A local energy with a node for a quartic single well

(a) A particle on the line has H = −d²/dx² + V with V = 2x⁴ + 2x³ (ħ²/2m = 1). E₀ < E₁ < … are its levels. Bound the excited level E₁.
(b) As in (a), with V = 4x⁴ + 2x³.

Bounds are rounded outwards (lower ones down, upper ones up). Gaps and percentages come from the rounded numbers as printed.

(a) Let ξ = P exp(−∫W dx) have one node. States that vanish at ξ's node form a subspace of codimension one, on which Barta's argument works on each side, so E₁ ≥ inf U with U = Hξ/ξ = V + W′ − W² + (2WP′ − P″)/P. W is chosen to cancel the pole, and primes mean d/dx.

Take P = x + 1/3 and W = 3x/2 + 1/2. Then
  2WP′ − P″ = 3x + 1 = 3(x + 1/3)
  V + W′ − W² = 2x⁴ + 2x³ − 9x²/4 − 3x/2 + 5/4
  U = 2x⁴ + 2x³ − 9x²/4 − 3x/2 + 17/4
  U − 25/8 = 2x⁴ + 2x³ − 9x²/4 − 3x/2 + 9/8 = 2(x² + x/2 − 3/4)² + x²/4 ≥ 0
so E₁ ≥ 25/8 > 3.12.

Upper bound. The eigenvalues of H on any two-dimensional subspace, its Ritz values, lie above E₀ and E₁ in turn. Take φ = e^(−(x + 1/4)²) and the orthogonal χ = (x + 1/4)φ. Matrix elements are taken as (g, Hh) = ∫(g′h′ + Vgh). Averaging over the normalized φ², x is Gaussian with mean −1/4 and variance 1/4, so ⟨x⟩ = −1/4, ⟨x²⟩ = 5/16, ⟨x³⟩ = −13/64, ⟨x⁴⟩ = 73/256, ⟨x⁵⟩ = −281/1024 and ⟨x⁶⟩ = 1741/4096. Then
  (φ, Hφ) = ⟨2x⁴ + 2x³ + 4x² + 2x + 1/4⟩ = 73/128 − 13/32 + 5/4 − 1/2 + 1/4 = 149/128
  (φ, Hχ) = ⟨2x⁵ + 5x⁴/2 + 9x³/2 + 3x² − 5x/4 − 7/16⟩ = −281/512 + 365/512 − 117/128 + 15/16 + 5/16 − 7/16 = 1/16
  (χ, Hχ) = ⟨2x⁶ + 3x⁵ + 41x⁴/8 + 33x³/8 − 5x²/2 − 7x/4 + 49/64⟩ = 1741/2048 − 843/1024 + 2993/2048 − 429/512 − 25/32 + 7/16 + 49/64 = 549/512
  ‖χ‖² = ⟨x² + x/2 + 1/16⟩ = 5/16 − 1/8 + 1/16 = 1/4
The Ritz values solve (E − 149/128)(E − 549/128) = 1/64, so E₀ ≤ 349/128 − √((25/16)² + 1/64) < 1.16 and E₁ ≤ 349/128 + √((25/16)² + 1/64) < 4.30.

So 3.12 ≤ E₁ ≤ 4.30, a gap of 38% of the spacing E₁ − E₀ (3.13). Numerically (uncertified) E₁ ≈ 4.210. On the same scale the lower bound misses it by 35%, and the upper by 2.9%.

(b) Take P = x + 1/8 and W = 2x + 1/4. Then
  2WP′ − P″ = 4x + 1/2 = 4(x + 1/8)
  V + W′ − W² = 4x⁴ + 2x³ − 4x² − x + 31/16
  U = 4x⁴ + 2x³ − 4x² − x + 95/16
  U − 14/3 = 4x⁴ + 2x³ − 4x² − x + 61/48 = 4(x² + x/4 − 11/20)² + (3/20)(x + 1/3)² + 53/1200 ≥ 0
so E₁ ≥ 14/3 > 4.66.

Upper bound. Take φ = e^(−4(x + 1/6)²/3) and the orthogonal χ = (x + 1/6)φ. Averaging over the normalized φ², x is Gaussian with mean −1/6 and variance 3/16, so ⟨x⟩ = −1/6, ⟨x²⟩ = 31/144, ⟨x³⟩ = −85/864, ⟨x⁴⟩ = 2851/20736, ⟨x⁵⟩ = −12031/124416 and ⟨x⁶⟩ = 433009/2985984. Then
  (φ, Hφ) = ⟨4x⁴ + 2x³ + 64x²/9 + 64x/27 + 16/81⟩ = 2851/5184 − 85/432 + 124/81 − 32/81 + 16/81 = 8743/5184
  (φ, Hχ) = ⟨4x⁵ + 8x⁴/3 + 67x³/9 + 32x²/9 − 56x/27 − 100/243⟩ = −12031/31104 + 2851/7776 − 5695/7776 + 62/81 + 28/81 − 100/243 = −61/1152
  (χ, Hχ) = ⟨4x⁶ + 10x⁵/3 + 71x⁴/9 + 259x³/54 − 112x²/27 − 400x/243 + 625/729⟩ = 433009/746496 − 60155/186624 + 202421/186624 − 22015/46656 − 217/243 + 200/729 + 625/729 = 30667/27648
  ‖χ‖² = ⟨x² + x/3 + 1/36⟩ = 31/144 − 1/18 + 1/36 = 3/16
The Ritz values solve (E − 8743/5184)(E − 30667/5184) = 3721/248832, so E₀ ≤ 19705/5184 − √((203/96)² + 3721/248832) < 1.69 and E₁ ≤ 19705/5184 + √((203/96)² + 3721/248832) < 5.92.

So 4.66 ≤ E₁ ≤ 5.92, a gap of 30% of the spacing E₁ − E₀ (4.22). Numerically (uncertified) E₁ ≈ 5.814. On the same scale the lower bound misses it by 27%, and the upper by 2.5%.